Anharmonic zero-point energy of TeF₂

In dimensionless normal coordinates q ∈ ℝ³, without rotational and Coriolis terms, model TeF₂ by H = Σωᵢ(pᵢ² + qᵢ²)/2 + V₃ + V₄ + 0.005Σqᵢ⁶, with pᵢ = −i∂ᵢ. In cm⁻¹, ω₁ = 631 (Te–F stretch), ω₂ = 614 (Te–F stretch) and ω₃ = 202 (bend), and

V₃ = −22q₁³ − 5.2q₁²q₃ − 67q₁q₂² + 11q₁q₃² − 5.8q₃³,
V₄ = 0.99q₁⁴ + 6.2q₁²q₂² − 1.9q₁²q₃² + 1.1q₂⁴ − 2.7q₂²q₃² + 0.61q₃⁴.

These are the leading terms, rounded, of a fit to B3LYP/def2-TZVPP gradients, and the sextic wall is added by hand. Bound the lowest eigenvalue E. All claims are about this model, not about experiment.

Bounds, including any figure marked "at least", are rounded outwards (lower ones down, upper ones up), and the threshold for t is rounded up. Widths and percentages come from the printed numbers.

The wall is needed. Without it, the potential along q = t(1, 0, 1) is 416.5t² − 22t³ − 0.3t⁴, negative beyond t = 15.7, so a wave packet moved out there has arbitrarily low energy.

The harmonic ground state has energy 723.5, plus ¾(0.99 + 1.1 + 0.61) + ¼(6.2 − 1.9 − 2.7) = 2.425 from V₄ and 0.028125 from the wall. So E ≤ 725.953125. At second order, V₃'s mean slopes lower this by 61²/1262 + 11.3²/404 = 3.265, and its three-quantum states by 0.871 (0.604 from q₁q₂²). The result, 721.817, is no bound.

For polynomials Wᵢ(q), ‖(∂ᵢ + Wᵢ)ψ‖² ≥ 0 says that pᵢ² ≥ ∂ᵢWᵢ − Wᵢ². So E ≥ L if the potential plus Σωᵢ(∂ᵢWᵢ − Wᵢ²)/2 − L is a sum of squares. A semidefinite program finds W and Gram matrices of sizes 13 and 7, which are then made exact and checked. The slack is the distance from L to the best upper bound, 721.869, relative to the 4.08 by which the harmonic state lies above that.

terms in Wᵢ | coefficients | L | slack | time
linear | 7 | 534.2 | 4600% | 100 ms
linear, and qᵢ², qᵢ³ | 12 | 663.9 | 1420% | 90 ms
any quadratic (without qᵢ³) | 17 | 705.8 | 394% | 100 ms
cubic in qᵢ and one other mode | 30 | 721.31 | 14% | 90 ms
any cubic | 33 | 721.31 | 14% | 100 ms

Ritz's method gives E ≤ 722.72 with up to 2 quanta (10 states), 721.871 with up to 4 quanta (35 states) and 721.869 with up to 6 quanta (84 states). Up to 14 quanta change none of these digits.

The last certificate's largest terms are

W₁ ≈ 0.999q₁ − 0.067 − 0.036q₂² − 0.035q₁² + 0.011q₃²
W₂ ≈ 0.999q₂ − 0.072q₁q₂ + 0.002q₂q₃ − 0.002q₂q₃² + 0.002q₁²q₂
W₃ ≈ 0.999q₃ − 0.033 − 0.028q₃² + 0.02q₁q₃ − 0.01q₁²

To first order, −67q₁q₂² calls for 2·(−67)/1859 = −0.072 as the coefficient of q₁q₂ in W₂; the optimum has −0.072. The dual program is a relaxation: it minimizes the energy over moments of q that obey just these inequalities. The next table gives the fall in L when one Wᵢ alone is kept linear, and uncertified moments for linear W / cubic W / the best Ritz state.

mode | loss | ⟨q⟩ | ⟨q²⟩ | ⟨q⁴⟩
1 (631) | 50 | 0.034 / 0.097 / 0.096 | 0.638 / 0.514 / 0.513 | 23.72 / 0.63 / 0.80
2 (614) | 45 | 0 | 0.701 / 0.504 / 0.504 | 44.16 / 0.58 / 0.76
3 (202) | 7.0 | 0.066 / 0.056 / 0.056 | 0.869 / 0.505 / 0.505 | 62.94 / 0.75 / 0.77

Of the first row's slack, the second row (one-mode terms) removes 69%, and the fourth (those and pairs of modes) 99.70%. For this model of TeF₂, 721.31 ≤ E ≤ 721.869, a width of 0.077% of E. The harmonic value 723.5 is too high by at least 1.6, and the second-order one is not excluded. With the wall raised from 0.005, the same methods give [721.61, 721.93] (width 0.32) at 0.015 and [721.89, 722.14] (width 0.25) at 0.05.

Gaps and ratios use the printed bounds unless stated. Intermediate decimals and uncertified values are each rounded from full precision, but the second-order result uses the printed terms. The final lower bound is the row 'any cubic', and needs its whole certificate, not just the terms printed.